Weighted Anderson clusters for the spin-1 Heisenberg two-leg ladder with four-spin exchange

Each cell n ∈ ℤ has spins aₙ and bₙ of length 1 (ħ = 1), and

H = Σₙ [aₙ·aₙ₊₁ + bₙ·bₙ₊₁ + 0.5 aₙ·bₙ + 0.25 (aₙ·bₙ)(aₙ₊₁·bₙ₊₁)].

Bound the ground-state energy per cell, e, by sharing each coupling among its copies in a finite cluster, equally and then optimally.

Gaps come from the printed, rounded bounds.

If the translates of K add up to H, then e is at least K's lowest level. All bounds are verified and rounded outwards. On the consecutive sites a₁, b₁, a₂, b₂ (written a₁…b₂), equal shares give

K = a₁·a₂ + b₁·b₂ + (1/4) [a₁·b₁ + a₂·b₂ + (a₁·b₁)(a₂·b₂)].

For total spin 0, with a₁ + b₁ of length 0, 1 or 2, the matrix is [[0, −4√3/3, 0], [−4√3/3, −5/4, −√15/3], [0, −√15/3, −9/4]]. The sectors of K begin at −3.766 for total spin 0 (3 multiplets), −3.25 for 1 (6), −2.121 for 2 (6), −0.25 for 3 (3) and 2.75 for 4 (1). The lowest is a root of 16λ³ + 56λ² − 67λ − 192. So e ≥ −3.766.

On a₁…a₃, equal shares give

K = (1/2) (a₁·a₂ + a₂·a₃) + b₁·b₂ + (1/4) [a₁·b₁ + a₂·b₂ + (a₁·b₁)(a₂·b₂)].

The lowest sectors of K begin at −3.034 for total spin 0 (6 multiplets), −3.4223 for 1 (15), −2.804 for 2 (15) and −1.701 for 3 (10). So e ≥ −3.423.

The lowest multiplet has ⟨a₁·a₂⟩ = −1.28 and ⟨a₂·a₃⟩ = −1.65; ⟨a₁·b₁⟩ = −0.65 and ⟨a₂·b₂⟩ = −0.48. To first order, moving part of a positive coupling to a copy with a higher mean raises the level. Optimizing and rounding gives

K = 0.6 a₁·a₂ + 0.4 a₂·a₃ + b₁·b₂ + 0.2 a₁·b₁ + 0.3 a₂·b₂ + 0.25 (a₁·b₁)(a₂·b₂).

The lowest sectors of K begin at −3.028 for total spin 0, −3.400 for 1, −2.838 for 2 and −1.777 for 3. So e ≥ −3.400. This cluster's −3.399 in the table below uses the shares before rounding.

Matrix-product states of bond dimension χ give e ≤ −2.552 (χ = 2), −2.831 (χ = 4), −2.862 (χ = 8), −2.885 (χ = 16), −2.890 (χ = 32) and −2.892 (χ = 48). For 7 of the 11 clusters tried, picked by their results, the table has the lower bound with equal shares, that level's total spin, and the bound with optimized shares. A gap is the distance to −2.892 as a fraction of |e| ≈ 2.892.

cluster | spins | states | equal shares | total spin | gap | optimized | gap | time
a₁…b₂ | 4 | 81 | −3.766 | 0 | 30% | −3.766 | 30% | 0.01 s
a₁…a₃ | 5 | 243 | −3.423 | 1 | 18% | −3.399 | 18% | 0.03 s
a₁…b₃ | 6 | 729 | −3.248 | 0 | 12% | −3.085 | 6.7% | 0.1 s
a₁…a₄ | 7 | 2187 | −3.150 | 1 | 8.9% | −3.055 | 5.6% | 0.2 s
a₁…b₄ | 8 | 6561 | −3.149 | 0 | 8.9% | −3.032 | 4.8% | 1 s
b₁…a₅ | 8 | 6561 | −3.162 | 0 | 9.3% | −3.052 | 5.5% | 0.4 s
a₁…a₅ | 9 | 19683 | −3.082 | 1 | 6.6% | −2.996 | 3.6% | 2 s

So −2.996 ≤ e ≤ −2.892. The lower bound comes from the row a₁…a₅, by a separate certificate that is not printed. Optimized, a₁…a₄ already beats the −3.082 of nine spins with equal shares. On a₁…a₄ optimizing gains 0.095. With the rest kept equal, reweighting aₙ·aₙ₊₁ and bₙ·bₙ₊₁ alone recovers 26% of the unrounded gain; aₙ·bₙ alone, 50%; (aₙ·bₙ)(aₙ₊₁·bₙ₊₁) alone, 9% (separate gains need not add up).

On a₁…a₅, the rounded shares below, listed from left to right, prove e ≥ −2.997. This cluster's −2.996 in the table above uses the shares before rounding. At the optimum, some state of the lowest level gives all copies of a term one mean. The means are uncertified.

term | copies' means at equal shares | new shares | common mean at the optimum | trial state
aₙ·aₙ₊₁ | −1.50, −1.38, −1.21, −1.61 | 0.19, 0.39, 0.32, 0.1 | −1.395 | −1.359
bₙ·bₙ₊₁ | −1.58, −1.25, −1.58 | 0.22, 0.49, 0.29 | −1.440 | −1.359
aₙ·bₙ | −1.04, −0.57, −0.64, −0.78 | 0, 0.21, 0.24, 0.05 | −0.743 | −0.760
(aₙ·bₙ)(aₙ₊₁·bₙ₊₁) | 0.98, 0.58, 0.76 | 0.06, 0.11, 0.08 | 0.839 | 0.819

Periodic rings have the uncertified energies per cell −3.0303 for 4 cells (below [−2.996, −2.892]) and −2.6392 for 5 (above).

With coupling J on (aₙ·bₙ)(aₙ₊₁·bₙ₊₁), the cluster a₁…a₃ has these rounded best shares. The upper bounds use χ ≤ 16.

J | equal-share bound | shares of aₙ·aₙ₊₁ | aₙ·bₙ | e ≥ | e ≤
0.125 | −3.550 | 0.55, 0.45 | 0.15, 0.35 | −3.540 | −3.002
0.375 | −3.340 | 0.7, 0.3 | 0.2, 0.3 | −3.287 | −2.795
0.5 | −3.313 | 0.75, 0.25 | 0.25, 0.25 | −3.201 | −2.729
0.75 | −3.441 | 0.75, 0.25 | 0.25, 0.25 | −3.156 | −2.660